Is there a gap in a qubit chain with the move 1011 ↔ 1101?

Each site of an infinite chain has the states |0⟩, |1⟩, and H = Σhᵢ, where hᵢ acts on 4 consecutive sites as P₁ + P₂, with orthogonal projectors on
P₁: 2|1011⟩ − |1101⟩
P₂: the span of |0010⟩, |1110⟩, |1111⟩
Bound Δ, the infimum of the positive spectrum over all finite defects and domain walls between zero-energy states.

All bounds are rounded outwards (lower ones down, upper ones up). The percentage width comes from the printed bounds.

The moves conserve the count N(1). Up to period 3, the repeating patterns on which no term acts are 0 and 01.

Upper bounds. H maps a finite defect in such patterns only to other shapes and positions of it, and any positive level among these is at least Δ (z is the Bloch phase per step, tried at ±1). A search of hundreds of defects for low levels gave these examples:
- …000 1001011 000… and …000 1001101 000… form a closed class, which stays in place. On it 5H = [[14,−2], [−2,6]]. Here the lowest level is (10 − 2√5)/5 ≤ 1.106.
- …0101 1010… only hops, in steps of 2. On it 5H = 5 − 2z − 2z⁻¹. At z = 1 this is 1/5.
- …000 1011 000… and …000 1101 000… form a closed class, which stays in place. On it 5H = [[9,−2], [−2,1]]. Here the lowest level is (5 − 2√5)/5 ≤ 0.105573.

On 5 sites, h₁+h₂ splits the strings on which it acts into connected classes:
00010 (and 6 more with this spectrum): 1
01011 01101 (and 1 more with this spectrum): [[4,−2], [−2,1]]/5, eigenvalues 0, 1
10111 11011 11101: [[4,−2,0], [−2,5,−2], [0,−2,6]]/5, eigenvalues 2/5, 1, 8/5
11110 (and 1 more with this spectrum): 2

On 7 sites, h₁+h₂+h₃+h₄ has these lowest classes:
0000010 (and 34 more with this spectrum): 1
0001011 0001101 (and 2 more with this spectrum): [[9,−2], [−2,1]]/5, characteristic polynomial 5x² − 10x + 1, eigenvalues (5 − 2√5)/5, (5 + 2√5)/5
0010111 0011011 0011101 (and 2 more with this spectrum): [[9,−2,0], [−2,5,−2], [0,−2,6]]/5, eigenvalues 3/5, 7/5, 2
0101011 0101101 0110101 (and 1 more with this spectrum): [[4,−2,0], [−2,5,−2], [0,−2,1]]/5, eigenvalues 0, 3/5, 7/5
0101100 0110100 (and 2 more with this spectrum): [[4,−2], [−2,1]]/5, eigenvalues 0, 1
0101111 0110111 0111011 0111101: [[9,−2,0,0], [−2,5,−2,0], [0,−2,10,−2], [0,0,−2,11]]/5, characteristic polynomial (x − 2)(25x³ − 125x² + 187x − 79), eigenvalues 0.716, 1.72, 2, 2.56
1010111 1011011 1011101 1101011 1101101 1110101: [[4,−2,0,0,0,0], [−2,9,−2,−2,0,0], [0,−2,10,0,−2,0], [0,−2,0,5,−2,0], [0,0,−2,−2,6,−2], [0,0,0,0,−2,6]]/5, characteristic polynomial 625x⁶ − 5000x⁵ + 15725x⁴ − 24750x³ + 20404x² − 8280x + 1280, eigenvalues 0.406, 0.687, 1.05, 1.56, …

Lower bounds. Let εₘ be the least nonzero level of m consecutive terms with open ends. Terms more than 3 apart commute, so their products are ≥ 0, and ‖h‖ ≤ 1. Squaring the block and adding its translates, as Knabe did, then gives Δ ≥ (mεₘ − 3²)/(m − 3), which no length below makes positive. More flexibly, a semidefinite program makes Σᵢⱼhᵢhⱼ/(m − |i − j|) − γΣhᵢ/m + Y⊗1 − 1⊗Y ≥ 0 on the block, where Y acts on the excited states of m − 1 terms, within each class of strings that they connect. Over all translates Y cancels and only distant products are missing, so H² ≥ γH and Δ ≥ γ.
m | largest matrix | εₘ ≥ | in the class of | unknowns in Y | γ | seconds
4 | 6 | 0.1055 | 0001011 | 51 | none | 0.08
5 | 10 | 0.1055 | 00001011 | 139 | 0.10463 | 0.8
6 | 15 | 0.1055 | 000001011 | 361 | 0.10463 | 2
7 | 21 | 0.1055 | 0000001011 | 910 | 0.105572 | 4
8 | 35 | 0.1055 | 00000001011 | – | not run | 0.3
9 | 56 | 0.1055 | 000000001011 | – | not run | 0.6

What mattered at m = 7. Each version of that inequality is limited by a worst block state (uncertified), whose products at distance 0, 1, … add up to about the best γ, in units of its energy. With Y = 0 it has 6, 8, 13, 19, 25, 12, 17% of its energy on successive terms (averaged over degenerate states), whereas Y forces equal shares.
version | % of its energy in the leading parts of h | products by distance | γ
Y = 0 | P₁: 50, P₂: 50 | 1.000, ≈0, −1.252, ≈0, ≈0, ≈0, ≈0 | none
no products beyond distance 3 | P₁: 58, P₂: 42 | 1.0000, ≈0, −0.9865, ≈0 | 0.0134
full | P₁: 50, P₂: 50 | 1.000, ≈0, −0.894, ≈0, ≈0, ≈0, ≈0 | 0.105572

So 0.105572 ≤ Δ ≤ 0.105573, a width of under 0.001% of the upper bound.